Chiral 4-state clock chain, with J₁, J₂, J₃, D₂ and D₃

An infinite chain has angles φ that are multiples of 90°. The energy is the sum over i of w = J₁·cos(φᵢ − φᵢ₋₁) + J₂·cos(φᵢ − φᵢ₋₂) + J₃·cos(φᵢ − φᵢ₋₃) + D₂·cos(φᵢ − φᵢ₋₂ − 90°) + D₃·cos(φᵢ − φᵢ₋₃ − 90°). Bound the least energy per site, E₀, over all sequences, for (J₁, J₂, J₃, D₂, D₃) = (1, −2, −1, 2, 1), (−1, 2, −2, 2, 1) and (−6, 7, 6, −4, 2).

Only the turns φᵢ − φᵢ₋₁ matter. Write each as a digit, in units of 90°. A sequence is a walk v → v′ on 16 states, the last two symbols, and w(x) is the cost of appending x. For any function u, u(v′) − u(v) telescopes, so E₀ ≥ min [w + u(v′) − u(v)] over all steps. Any cycle's mean cost is an upper bound, and the best u reaches the minimum mean cycle.

For (1, −2, −1, 2, 1), no step is cheaper than appending 2 to 01, so E₀ ≥ −1 − 2 − 1 = −4. Let fₖ(v) = min [w + fₖ₋₁(v′)], with f₀ = 0, be the least cost of k steps from v.

v | w(0) | w(1) | w(2) | w(3) | f₁ | f₂ | f₃ | f₄
00 | −2 | 3 | 2 | −3 | −3 | −6 | −9 | −11
01 | 4 | 3 | −4 | −3 | −4 | −7 | −9 | −12
02 | 4 | −3 | −4 | 3 | −4 | −6 | −8 | −10
03 | −2 | −3 | 2 | 3 | −3 | −6 | −8 | −10
10 | 0 | 3 | 0 | −3 | −3 | −6 | −9 | −11
11 | 4 | 1 | −4 | −1 | −4 | −7 | −9 | −12
12 | 2 | −3 | −2 | 3 | −3 | −5 | −8 | −10
13 | −2 | −1 | 2 | 1 | −2 | −4 | −7 | −10
20 | 0 | 1 | 0 | −1 | −1 | −4 | −7 | −9
21 | 2 | 1 | −2 | −1 | −2 | −5 | −7 | −10
22 | 2 | −1 | −2 | 1 | −2 | −4 | −6 | −8
23 | 0 | −1 | 0 | 1 | −1 | −4 | −6 | −8
30 | −2 | 1 | 2 | −1 | −2 | −5 | −8 | −11
31 | 2 | 3 | −2 | −3 | −3 | −5 | −7 | −10
32 | 4 | −1 | −4 | 1 | −4 | −6 | −8 | −10
33 | 0 | −3 | 0 | 3 | −3 | −6 | −8 | −10

Cutting the walk into free pieces of k steps gives E₀ ≥ min fₖ/k = −4, −7/2, −3, −3. Karp's algorithm finds the cycle (00313), which gives E₀ ≤ −13/5, leaving gaps of 23%, 15%, 6.6%, 6.6%. Gaps are relative to the full range of the energy per site, from the minimum to the maximum mean cycle, 61/10. Take u = min [fₖ + (13/5)k] over k = 0 to 4. Then no excess Δ = w + u(v′) − u(v) + 13/5 is negative:

v | u | Δ(0) | Δ(1) | Δ(2) | Δ(3)
00 | −6/5 | 3/5 | 5 | 22/5 | 0
01 | −9/5 | 36/5 | 28/5 | 0 | 7/5
02 | −7/5 | 8 | 1 | 0 | 7
03 | −4/5 | 4/5 | 0 | 4 | 28/5
10 | −6/5 | 13/5 | 5 | 12/5 | 0
11 | −9/5 | 36/5 | 18/5 | 0 | 17/5
12 | −2/5 | 5 | 0 | 1 | 6
13 | 0 | 0 | 6/5 | 16/5 | 14/5
20 | 0 | 7/5 | 9/5 | 6/5 | 4/5
21 | 0 | 17/5 | 9/5 | 1/5 | 8/5
22 | 0 | 23/5 | 8/5 | 3/5 | 18/5
23 | 0 | 2 | 6/5 | 6/5 | 14/5
30 | −3/5 | 0 | 12/5 | 19/5 | 7/5
31 | −2/5 | 19/5 | 21/5 | 3/5 | 0
32 | −7/5 | 8 | 3 | 0 | 5
33 | −4/5 | 14/5 | 0 | 2 | 28/5

Δ vanishes along 13 → 30 → 00 → 03 → 31 → 13, which repeats (00313), so E₀ = (2J₁ + 3J₂ + 2J₃ − 2D₂ − 3D₃)/5 = −13/5. No other cycle ties. A cheapest fault, …(00313) 000313 (00313)…, pays 3/5 on 00 → 00. Now vary J₂ alone. As E₀ is concave, certificates at the crossings and limits (not shown) prove the whole table.

a ground state | E₀ | range
(0) | J₂ | J₂ ≤ −7/2
(00313) | (3J₂ − 7)/5 | −7/2 ≤ J₂ ≤ −11/6
(12) | −5/2 | −11/6 ≤ J₂ ≤ −1/2
(112) | (−8 − J₂)/3 | −1/2 ≤ J₂ ≤ 5/2
(1) | −1 − J₂ | J₂ ≥ 5/2

For (−1, 2, −2, 2, 1), no step is cheaper than appending 0 to 13, so E₀ ≥ −1 − 2 − 2 = −5.

v | w(0) | w(1) | w(2) | w(3) | f₁ | f₂ | f₃ | f₄
00 | −1 | 3 | 1 | −3 | −3 | −7 | −8 | −11
01 | 2 | 0 | −2 | 0 | −2 | −6 | −10 | −13
02 | −1 | −3 | 1 | 3 | −3 | −7 | −10 | −14
03 | −4 | 0 | 4 | 0 | −4 | −4 | −8 | −11
10 | 2 | 4 | −2 | −4 | −4 | −8 | −9 | −12
11 | 3 | −3 | −3 | 3 | −3 | −7 | −11 | −14
12 | −4 | −4 | 4 | 4 | −4 | −8 | −11 | −15
13 | −5 | 3 | 5 | −3 | −5 | −5 | −9 | −12
20 | 3 | 1 | −3 | −1 | −3 | −6 | −10 | −13
21 | 0 | −4 | 0 | 4 | −4 | −7 | −11 | −15
22 | −5 | −1 | 5 | 1 | −5 | −8 | −11 | −15
23 | −2 | 4 | 2 | −4 | −4 | −5 | −6 | −9
30 | 0 | 0 | 0 | 0 | 0 | −4 | −7 | −10
31 | −1 | −1 | 1 | 1 | −1 | −5 | −9 | −12
32 | −2 | 0 | 2 | 0 | −2 | −5 | −8 | −12
33 | −1 | 1 | 1 | −1 | −1 | −2 | −5 | −8

So E₀ ≥ min fₖ/k = −5, −4, −11/3, −15/4. Karp's algorithm finds the cycle (112), which gives E₀ ≤ −11/3, leaving gaps of 15%, 3.8%, 0, 0.96%. Gaps are relative to the full range, 26/3. Take u = min [fₖ + (11/3)k] over k = 0 to 4. Then no excess Δ = w + u(v′) − u(v) + 11/3 is negative:

v | u | Δ(0) | Δ(1) | Δ(2) | Δ(3)
00 | 0 | 8/3 | 20/3 | 14/3 | 1/3
01 | 0 | 5 | 11/3 | 1 | 7/3
02 | 0 | 8/3 | 1/3 | 10/3 | 19/3
03 | −1/3 | 0 | 4 | 8 | 4
10 | −2/3 | 19/3 | 25/3 | 7/3 | 0
11 | 0 | 6 | 2/3 | 0 | 16/3
12 | −2/3 | 1/3 | 0 | 7 | 8
13 | −4/3 | 0 | 8 | 10 | 2
20 | 0 | 20/3 | 14/3 | 2/3 | 7/3
21 | −1/3 | 10/3 | 0 | 10/3 | 20/3
22 | −4/3 | 0 | 11/3 | 26/3 | 17/3
23 | −1/3 | 2 | 8 | 6 | 0
30 | 0 | 11/3 | 11/3 | 11/3 | 10/3
31 | 0 | 2 | 8/3 | 4 | 10/3
32 | 0 | 5/3 | 10/3 | 13/3 | 10/3
33 | 0 | 8/3 | 14/3 | 14/3 | 8/3

Δ vanishes along 12 → 21 → 11 → 12, which repeats (112), so E₀ = (3J₃ − J₁ − J₂ − 2D₂)/3 = −11/3. No other cycle ties. A cheapest fault, …(112) 1112 (112)…, pays 2/3 on 11 → 11. Now vary D₂ alone.

a ground state | E₀ | range
(23) | D₂ − 1 | D₂ ≤ −4
(233) | (2D₂ − 7)/3 | −4 ≤ D₂ ≤ −1
(1) | −3 | −1 ≤ D₂ ≤ 1
(112) | (−7 − 2D₂)/3 | 1 ≤ D₂ ≤ 7
(03) | −D₂ | D₂ ≥ 7

For (−6, 7, 6, −4, 2), no step is cheaper than appending 0 to 02, so E₀ ≥ −6 − 7 − 6 = −19.

v | w(0) | w(1) | w(2) | w(3) | f₁ | f₂ | f₃ | f₄
00 | 7 | −2 | −7 | 2 | −7 | −26 | −32 | −45
01 | −8 | −13 | 8 | 13 | −13 | −29 | −39 | −52
02 | −19 | 2 | 19 | −2 | −19 | −25 | −38 | −54
03 | −4 | 13 | 4 | −13 | −13 | −21 | −26 | −39
10 | 3 | −10 | −3 | 10 | −10 | −23 | −39 | −49
11 | −16 | −9 | 16 | 9 | −16 | −26 | −39 | −55
12 | −15 | 10 | 15 | −10 | −15 | −21 | −34 | −50
13 | 4 | 9 | −4 | −9 | −9 | −17 | −22 | −35
20 | −5 | −6 | 5 | 6 | −6 | −19 | −35 | −45
21 | −12 | −1 | 12 | 1 | −12 | −22 | −35 | −51
22 | −7 | 6 | 7 | −6 | −7 | −13 | −26 | −42
23 | 0 | 1 | 0 | −1 | −1 | −11 | −20 | −30
30 | −1 | 2 | 1 | −2 | −2 | −18 | −27 | −37
31 | −4 | −5 | 4 | 5 | −5 | −21 | −31 | −44
32 | −11 | −2 | 11 | 2 | −11 | −17 | −30 | −46
33 | −8 | 5 | 8 | −5 | −8 | −13 | −26 | −35

So E₀ ≥ min fₖ/k = −19, −29/2, −13, −55/4. Karp's algorithm finds the cycle (011), which gives E₀ ≤ −13, leaving gaps of 25%, 6.3%, 0, 3.1%. Gaps are relative to the full range, 24. Take u = min [fₖ + 13k] over k = 0 to 4. Then no excess Δ = w + u(v′) − u(v) + 13 is negative:

v | u | Δ(0) | Δ(1) | Δ(2) | Δ(3)
00 | 0 | 20 | 8 | 0 | 15
01 | −3 | 8 | 0 | 22 | 29
02 | −6 | 0 | 21 | 38 | 17
03 | 0 | 9 | 26 | 17 | 0
10 | 0 | 16 | 0 | 4 | 23
11 | −3 | 0 | 4 | 30 | 25
12 | −2 | 0 | 25 | 30 | 5
13 | 0 | 17 | 22 | 9 | 4
20 | 0 | 8 | 4 | 12 | 19
21 | 0 | 1 | 9 | 23 | 14
22 | 0 | 6 | 19 | 20 | 7
23 | 0 | 13 | 14 | 13 | 12
30 | 0 | 12 | 12 | 8 | 11
31 | 0 | 9 | 5 | 15 | 18
32 | 0 | 2 | 11 | 24 | 15
33 | 0 | 5 | 18 | 21 | 8

Δ vanishes along 11 → 10 → 01 → 11, which repeats (011), so E₀ = (J₁ − J₂ − 3J₃ + 2D₂)/3 = −13. No other cycle ties. A cheapest fault, …(011) 1 (011)…, pays 4 on 11 → 11. Now vary J₂ alone.

a ground state | E₀ | range
(0) | J₂ | J₂ ≤ −9
(01) | −9 | −9 ≤ J₂ ≤ −5
(011) | (−32 − J₂)/3 | −5 ≤ J₂ ≤ 13
(1) | −2 − J₂ | J₂ ≥ 13